Intermediate Hamiltonians for a two-Yukawa nucleon–nucleon potential

In the continuum in three dimensions, H = −41.5∇² + V(r), in MeV and fm, with V(r) = (1200e^(−3r) − 750e^(−1.5r))/r. Bound the lowest level E with ℓ = 0, by splitting off a solvable Coulomb Hamiltonian H₀ and projecting the rest on N functions. Errors, in brackets, are relative to the binding energy.

Bounds are rounded outwards (lower ones down, upper ones up), and the Sturmians' κ and Z in the safe direction. Errors come from the printed numbers.

Write H = H₀ + W with W > 0. By Cauchy–Schwarz, W ≥ Σ|i⟩(B⁻¹)ᵢⱼ⟨j| for any N functions, where Bᵢⱼ = ⟨i|1/W|j⟩. Bazley takes H₀'s lowest eigenstates, so the levels are bounded below by those of an N×N matrix, but capped at the first level of H₀ that is left out. Ritz's upper bound uses ⟨i|W|j⟩ in place of B⁻¹. Integrals and eigenvalues are enclosed in interval arithmetic, and errors are measured from the middle of a validated node count's interval. The tables give that matrix's lowest eigenvalue, the cap, and the resulting bounds.

For ℓ = 0, −28.251 < E < −28.250. The base potential −124/r leaves W = 2(62 − 375e^(−1.5r) + 600e^(−3r))/r. H₀'s levels begin −7688/83, −1922/83 and −7688/747, and its first two reduced radial functions are r e^(−124r/83) and (1 − 62r/83)r e^(−62r/83). In the first, ⟨1/W⟩ ≈ 0.0422836, whose inverse 23.6498 replaces ⟨W⟩ ≈ 134.988. For N = 2, with normalized functions, B ≈ [[0.0422836, 0.00360868], [0.00360868, 0.0353155]] and B⁻¹ ≈ [[23.8579, −2.43790], [−2.43790, 28.5653]].
N | matrix's lowest | cap | lower | Ritz
1 | −68.98 | −1922/83 | −69.0 (144%) | 42.4 (250%)
2 | −68.85 | −7688/747 | −68.9 (144%) | −4.6 (84%)
3 | −68.81 | −961/166 | −68.9 (144%) | −4.8 (83%)
4 | −68.80 | −7688/2075 | −68.8 (144%) | −4.9 (83%)
6 | −68.78 | −7688/4067 | −68.8 (144%) | −5.1 (82%)

The deeper base −480/r, tuned for N = 6, has the levels −115200/83, −28800/83 and −12800/83. In its lowest state, ⟨1/W⟩ ≈ 0.000543228, whose inverse 1840.85 replaces ⟨W⟩ ≈ 3752.81. For N = 2, with normalized functions, B ≈ [[0.000543228, −0.000285478], [−0.000285478, 0.00264480]] and B⁻¹ ≈ [[1951.55, 210.649], [210.649, 400.838]].
N | matrix's lowest | cap | lower | Ritz
1 | 452.9 | −28800/83 | −347 (1130%) | 2365 (8470%)
2 | −21.93 | −12800/83 | −155 (449%) | −13.2 (53%)
3 | −28.840 | −7200/83 | −86.8 (207%) | −27.66 (2.1%)
4 | −28.847 | −4608/83 | −55.6 (97%) | −27.66 (2.1%)
6 | −28.851 | −28.3255 | −28.86 (2.2%) | −27.71 (1.9%)
The cap sets the lower bound on E at N = 1, 2, 3 and 4.

Bound Coulomb states are not complete, but the Sturmians Sₙ, which are r e^(−κr) times Laguerre polynomials orthonormal in the weight 1/r, are. With a base −Z/r, they make H₀ + 41.5κ² diagonal, with entries 83κ(n + 1) − Z for n = 0, 1, …. Projecting W on Sₙ/r then proves E ≥ −41.5κ² if that diagonal plus B⁻¹ is positive, and no omitted entry is negative. Any Z ≥ 118 keeps W positive, and Z is taken about as large as the omitted entries allow. The Ritz column uses its own κ, at which −41.5κ² is its result. For N = 1, κ = 1.003 and Z = 165 give the entries −81.751 and 1.498, and B⁻¹ ≈ 81.8262 lifts the first to 0.075. For N = 2, κ = 0.901 and Z = 224 give the entries −149.217, −74.434 and 0.349. Then B ≈ [[0.006686996, 0.0003160731], [0.0003160731, 0.004939016]], and the sum [[0.780701, −9.59913], [−9.59913, 128.650]] has determinant 8.3.
N | κ | Z | lower | Sturmian Ritz | time
1 | 1.003 | 165 | −41.8 (48%) | −15.3 (46%) | 70 ms
2 | 0.901 | 224 | −33.7 (19%) | −17.5 (38%) | 0.2 s
3 | 0.856 | 284 | −30.5 (8.0%) | −18.4 (35%) | 0.3 s
4 | 0.837 | 347 | −29.08 (2.9%) | −22.1 (22%) | 0.4 s
6 | 0.8269 | 480 | −28.38 (0.46%) | −27.36 (3.2%) | 0.7 s
From below, six Sturmians beat the best result with six bound states.